Classical Heisenberg spins on the ruby lattice, with J₁, J₂, J₃ and J₅

The infinite ruby lattice has sites (−1,−1), (2,−1), (1,1), (3,1), (−1,2), (1,3), repeated with periods (5,0) and (0,5), with metric R² = x² + xy + y². Each site has a classical unit vector S in three dimensions, and H = Σ J Sᵢ·Sⱼ, counting each pair once, with couplings labelled by symmetry class.

class | R² | example | pairs per site
1 | 3 | (2,−1) to (1,1) | 1
2 | 4 | (1,1) to (3,1) | 1
3 | 7 | (4,−1) to (1,1) | 1
5 | 12 | (−1,−1) to (1,1) | 1/2

Bound the ground-state energy per site, E₀, for (J₁, J₂, J₃, J₅) = (−20, −15, −9, 1), (12, 7, 9, −6), (−20, 14, −9, 19) and (5, 1, 3, 2).

Decimal bounds are rounded outwards (lower ones down, upper ones up). The field that saturates the spins is rounded up, and gaps come from the printed bounds.

The Luttinger–Tisza method relaxes |S| = 1 on every site to ⟨|S|²⟩ = 1 on average. The energy is then a quadratic form in Fourier modes, so E₀ ≥ min λ(k), where λ is the lowest eigenvalue of Λ = ½ Σ J e^(ik·r), summed over the separations r from one sublattice to another. Here k·r = ux + vy, and the sublattices are those of (1,1), (1,3), (3,1), (2,−1), (−1,2) and (−1,−1). The nonzero upper entries are
Λ₁₂ = Λ₅₆ = (1/2)J₂ e^(2iv)
Λ₁₃ = Λ₄₆ = (1/2)J₂ e^(2iu)
Λ₁₄ = Λ₃₆ = (1/2)J₁ e^(i(u−2v))
Λ₁₅ = Λ₂₆ = (1/2)J₁ e^(i(−2u+v))
Λ₁₆ = (1/2)J₃(e^(i(3u−2v)) + e^(i(−2u+3v))) + (1/2)J₅ e^(i(−2u−2v))
Λ₂₃ = Λ₄₅ = (1/2)J₂ e^(i(2u−2v))
Λ₂₄ = Λ₃₅ = (1/2)J₁ e^(i(u+v))
Λ₂₅ = (1/2)J₃(e^(i(3u−v)) + e^(i(−2u−v))) + (1/2)J₅ e^(i(−2u+4v))
Λ₃₄ = (1/2)J₃(e^(i(−u+3v)) + e^(i(−u−2v))) + (1/2)J₅ e^(i(4u−2v))

Symmetric points of the zone, with some exact eigenvalues, are:
k₁ = (0°, 0°): (J₁ − J₂ − 2J₃ − J₅)/2 (×2), (2J₂ − 2J₁ − 2J₃ − J₅)/2, (2J₃ + J₅ − J₁ − J₂)/2 (×2), (2J₁ + 2J₂ + 2J₃ + J₅)/2
k₂ = (36°, 0°): (J₁ − J₂ − J₅)/2, (J₅ − J₁ − J₂)/2, and four more
k₃ = (−24°, 24°): (J₃ − 2J₁ − J₂ − J₅)/2, (2J₁ − J₂ − J₃ + J₅)/2, and four more

For (−20, −15, −9, 1), in terms of each class's mean C = ⟨Sᵢ·Sⱼ⟩, the energy per site is E = −20C₁ − 15C₂ − 9C₃ + (1/2)C₅ ≥ −89/2. A squared sum of the spins a, b, c, … of a cluster is never negative, and averaging it over the cluster's symmetry images constrains these means. Brackets give the classes of its pairs. Elaborate squares can do better than simple ones, but are listed only where they match the best bound from λ.
On the 4-site cluster a (1,−2), b (2,−1), c (−2,1), d (1,1) [ab, bd in class 1; ac, ad, cd in a further class 4, with R² = 9; bc in 5], ⟨|3b + c − 2a − 2d|²⟩ = 18 − 24C₁ + 6C₅, so L₁ = 3 − 4C₁ + C₅ ≥ 0. So E + 87/2 = (1/2)L₁ + 18(1 − C₁) + 15(1 − C₂) + 9(1 − C₃) ≥ 0.
In floating point, λ = −87/2, −29.1579, −45/2 at the symmetric points. The least found is −87/2, at k₁.
Collinear spins at azimuth k·r + φ on the site at r (one φ for each sublattice), with k = (0°, 0°), φ = (0°, 0°, 0°, 0°, 0°, 0°), all at polar angle 90° (as whenever none is given), have C = (1, 1, 1, 1) and E = −87/2. So E₀ = −87/2. Relative to the size of the upper bound, the gaps were 2.3% (bonds) and 0 (squares).

For (12, 7, 9, −6), E = 12C₁ + 7C₂ + 9C₃ − 3C₅ ≥ −31.
On the rectangle a (2,−1), b (4,−1), c (1,1), d (3,1) [ac, bd in 1; ab, cd in 2; ad, bc in 3], ⟨|a + b + c + d|²⟩ = 4 + 4C₁ + 4C₂ + 4C₃, so L₂ = 1 + C₁ + C₂ + C₃ ≥ 0. So E + 17 = 7L₂ + 5(1 + C₁) + 2(1 + C₃) + 3(1 − C₅) ≥ 0.
Here λ = −11, −12.6527, −12.7349 at the symmetric points. The least found is −12.7716, at k = (43.8°, 21.9°). A grid of N steps along each reciprocal period misses at most B(2π/N)²/8, where B sums bounds on Λ's second derivatives in those phases. With B = 229/25, the grids N = 8, 64, 8192 (refined only where needed, in interval arithmetic) have the least λ = −12.7486, −12.7711, −12.77158, and so prove E₀ ≥ −13.46, −12.783, −12.7716, in 0.2 s. The eigenvector there would need |S|² = (0.66, 1.68, 0.66, 0.66, 1.68, 0.66) on the sublattices.
Coplanar spins with k = (0°, 36°), φ = (0°, 10.4°, 164.9°, −123.1°, −133.6°, 72°) have C = (−0.40942, −0.23423, −1/3, 1) and E ≤ −12.5526. Noncoplanar spins, optimized in the 36-site cell with periods (5,5), (15,−15) (directions not listed), have C = (−0.39003, 0.07302, −0.63067, 0.95419) and E ≤ −12.7078. So −12.7716 ≤ E₀ ≤ −12.7078. The gaps were 144% (bonds), 34% (squares) and 0.50% (Luttinger–Tisza). The lower bound used only ⟨|S|²⟩ = 1, so it holds for every mode. The uniform mode has eigenvalue 25, so at magnetization M, E ≥ −12.7716 + 37.7716M², and a field h ≥ 75.55, which adds −hM, saturates the spins.

For (−20, 14, −9, 19), E = −20C₁ + 14C₂ − 9C₃ + (19/2)C₅ ≥ −105/2.
On (1,1), (3,1), (1,3) [all pairs in class 2], ⟨|a + b + c|²⟩ = 3 + 6C₂, so L₃ = 1 + 2C₂ ≥ 0.
On the sites of L₂, ⟨|c + d − a − b|²⟩ = 4 − 4C₁ + 4C₂ − 4C₃, so L₄ = 1 − C₁ + C₂ − C₃ ≥ 0. So E + 53/2 = (11/4)L₁ + (5/2)L₃ + 9L₄ + (27/4)(1 + C₅) ≥ 0.
Here λ = −35/2, −53/2, −22.6964 at the symmetric points. The least found is −53/2, at k₂.
Coplanar spins with k = (38.5°, −16.8°), φ = (0°, 129.7°, 115.5°, 108°, 93.7°, −136.5°) have C = (1/3, −0.39801, 0.25285, −1.00000) and E ≤ −24.0144. Noncoplanar spins, optimized in the 24-site cell with periods (10,0), (0,10) (directions not listed), have C = (1/2, −1/2, 0, −1) and E = −53/2. So E₀ = −53/2. The gaps were 98% (bonds) and 0 (squares).

For (5, 1, 3, 2), E = 5C₁ + C₂ + 3C₃ + C₅ ≥ −10. Better, E + 8 = L₂ + 4(1 + C₁) + 2(1 + C₃) + (1 + C₅) ≥ 0.
Here λ = −8, −5.4244, −5 at the symmetric points. The least found is −8, at k₁.
Collinear spins with k = (0°, 0°), φ = (0°, 0°, 0°, 180°, 180°, 180°) have C = (−1, 1, −1, −1) and E = −8. So E₀ = −8. The gaps were 25% (bonds) and 0 (squares).